Is there a complete gap above band 1 of a face-centred cubic lattice with space group Fm3̄m?

An atom in the infinite continuum has H = −∇² + V with

V = 8 cos x cos y cos z + 2 (cos 3x cos y cos z + cyclic).

Lengths are in units of a/2π and energies of (2πħ/a)²/2m, for a cube of side a. Reciprocal vectors G = (h, j, l) have integer entries that are all even or all odd, and |G|² = h² + j² + l². Bound Δ = min E₂(k) − max E₁(k), over the whole Brillouin zone of the primitive cell. “+ cyclic” adds the two images, under x → y → z → x, of all the terms before it in its sum.

Bounds are rounded outwards (lower ones down, upper ones up), and squared distances are rounded up. Percentages and bounds on Δ come from the printed numbers, unless marked “before rounding” or “by slope”.

Term by term, V ≥ v = −(8×1 + 2×3) = −14. Treated as separate oscillators (uncertified), the wells give Δ ≈ 6.3.

well at (in units of π) | per primitive cell | V | curvatures κ | quanta √(2κ) | lowest level
(0, 0, 1) | 1 | −14.0 | 30.0, 30.0, 30.0 | 7.75, 7.75, 7.75 | −2.4
(1/3, 1/3, 1/3) | 8 | −0.5 | 3.00, 3.00, 7.50 | 2.45, 2.45, 3.87 | 3.9

Symmetry and time reversal leave 1/48 of the zone, a polyhedron with corners Γ = (0, 0, 0), L = (1/2, 1/2, 1/2), X = (1, 0, 0), U = (1, 1/4, 1/4), K = (3/4, 3/4, 0) and W = (1, 1/2, 0), where |k|² ≤ 5/4. Plane waves up to a cutoff give upper bounds. On the rest H(k) ≥ d(G) = (|G| − |k|max)² − 14. If every d exceeds 0.8, subtracting Σ V|G⟩⟨G|V/(d − 0.8) over them (Schur) gives a lower matrix, whose levels below 0.8 are lower bounds at every k. Where a coarse search puts the edges, the two matrices give:

G² up to | waves | least d | E₁ at W | E₂ at X
8 | 27 | (√11 − 1.12)² − 14 ≈ −9.2 | ≤ −2.86, no lower bound | ≤ 0.76, no lower bound
16 | 65 | (√19 − 1.12)² − 14 ≈ −3.5 | ≤ −3.87, no lower bound | ≤ 0.32, no lower bound
27 | 169 | (√32 − 1.12)² − 14 ≈ 6.6 | [−4.34, −4.21] | [0.076, 0.144]
40 | 283 | (√43 − 1.12)² − 14 ≈ 15.6 | [−4.259, −4.247] | [0.1170, 0.1244]
56 | 459 | (√59 − 1.12)² − 14 ≈ 29.0 | [−4.25272, −4.25195] | [0.12028, 0.12092]

With 459 waves, the symmetry points and corners show that Δ ≤ 0.13 + 4.26 = 4.39:

k | levels for V = 0 | E₁ | E₂
Γ | 0, 3 (×8) | [−4.27, −4.26] | [0.65, 0.66]
L | 3/4 (×2) | [−4.26, −4.25] | [0.12, 0.13]
X | 1 (×2) | [−4.26, −4.25] | [0.12, 0.13]
W | 5/4 (×4) | [−4.26, −4.25] | [0.26, 0.27]
U | 9/8 (×3) | [−4.26, −4.25] | [0.19, 0.20]

In between, use that H(k) − |k|² is affine in k. Cut the domain into eight cells and freeze the lowest state of each centre. Its energy is at least E₁ and convex in k, so the corners prove E₁ ≤ −3.92:

corners (worst 6 cells) | top Ritz value there
Γ, L, U, (1/2, 1/4, 0) | −3.92, −4.09, −3.99, −4.22
Γ, X, (1/2, 1/8, 1/8), (1/2, 1/4, 0) | −4.01, −3.98, −4.25, −4.23
Γ, L, (3/8, 3/8, 0), (1/2, 1/4, 0) | −4.05, −4.04, −4.23, −4.21
(1/2, 1/4, 0), L, K, W | −4.14, −4.08, −4.16, −4.13
(1/2, 1/4, 0), L, U, W | −4.14, −4.08, −4.16, −4.13
(3/8, 3/8, 0), L, K, (1/2, 1/4, 0) | −4.21, −4.11, −4.10, −4.19

For E₂, cut the domain afresh, and in each cell add to the lower matrix a large multiple of the projector on the centre's lowest state. That has rank one, so the least eigenvalue μ is still at most E₂. For any point c, μ − |k − c|² is concave in k, so its least value at the corners bounds the whole cell. With rounded entries this gives E₂ ≥ −0.14, as the worst cell keeps the better bound that the same test gave on a larger cell, from which it was cut:

corners (worst 6 cells) | μ there | c | squared distance to c | least difference | bound kept from a larger cell
Γ, X, (1/2, 1/8, 1/8), (1/2, 1/4, 0) | 0.42, −0.09, 0.24, 0.23 | (0.76, 0, 0) | 0.58, 0.06, 0.10, 0.14 | −0.16 | −0.14 on Γ, X, U, (1/2, 1/4, 0)
Γ, L, K, (1/2, 1/4, 0) | 0.34, 0.02, 0.09, 0.24 | (0.46, 0.46, 0.15) | 0.45, 0.13, 0.20, 0.07 | −0.11 | –
Γ, L, (1/2, 1/8, 1/8), (1/2, 1/4, 0) | 0.46, −0.04, 0.24, 0.23 | (0.42, 0.42, 0.42) | 0.53, 0.02, 0.19, 0.22 | −0.07 | –
(1/2, 1/8, 1/8), L, U, (1/2, 1/4, 0) | 0.22, 0.07, 0.08, 0.22 | (0.74, 0.38, 0.38) | 0.19, 0.09, 0.11, 0.22 | −0.03 | –
(1/2, 1/4, 0), L, K, W | 0.17, 0.10, 0.17, 0.17 | (0.7, 0.48, 0.27) | 0.17, 0.10, 0.15, 0.17 | 0.00 | –
(1/2, 1/4, 0), L, U, W | 0.17, 0.10, 0.14, 0.18 | (0.7, 0.45, 0.28) | 0.16, 0.10, 0.14, 0.18 | 0.00 | –

Conversely, E₁ ≥ −4.2527 at X and E₂ ≤ 0.12092 there too, so Δ ≤ 4.37362. The slack is the distance to that, as a share of its size. Now bisect the worst cell repeatedly, each half keeping its parent's bound if that is better. Here the corner values and distances aren't rounded. For comparison, the last column uses only that √(E + 14) has slope at most 1 in k, with at least as many cells.

cells | max E₁ ≤ | min E₂ ≥ | Δ ≥ | slack | time | Δ ≥, by slope
3 + 3 | −3.66 | −0.18 | 3.48 | 20% | 0.6 s | −6.26
8 + 8 | −3.92 | −0.14 | 3.78 | 14% | 2.1 s | −3.65
40 + 40 | −4.15 | 0.08 | 4.23 | 3.3% | 9.8 s | 0.16
200 + 200 | −4.227 | 0.120 | 4.347 | 0.61% | 50 s | 2.14
800 + 200 | −4.2438 | 0.1202 | 4.3640 | 0.22% | 77 s | 3.01

So 4.3640 ≤ Δ ≤ 4.37362, and the gap is complete. Before rounding, the cutoff's uncertainty in the two levels behind the upper bound makes up 13% of this interval. The cells that could still hold the edges are too spread out to locate them. The oscillator estimate is about 1.4 times the gap.

The same proof at other depths gives:

V scaled by | max E₁ | min E₂ | Δ
0.25 | [0.51, 0.52] | [0.86, 0.88] | [0.34, 0.37]
0.5 | [−0.72, −0.70] | [0.82, 0.83] | [1.52, 1.55]
0.75 | [−2.35, −2.32] | [0.60, 0.61] | [2.92, 2.96]
1 | [−4.2527, −4.2438] | [0.1202, 0.12092] | [4.3640, 4.37362]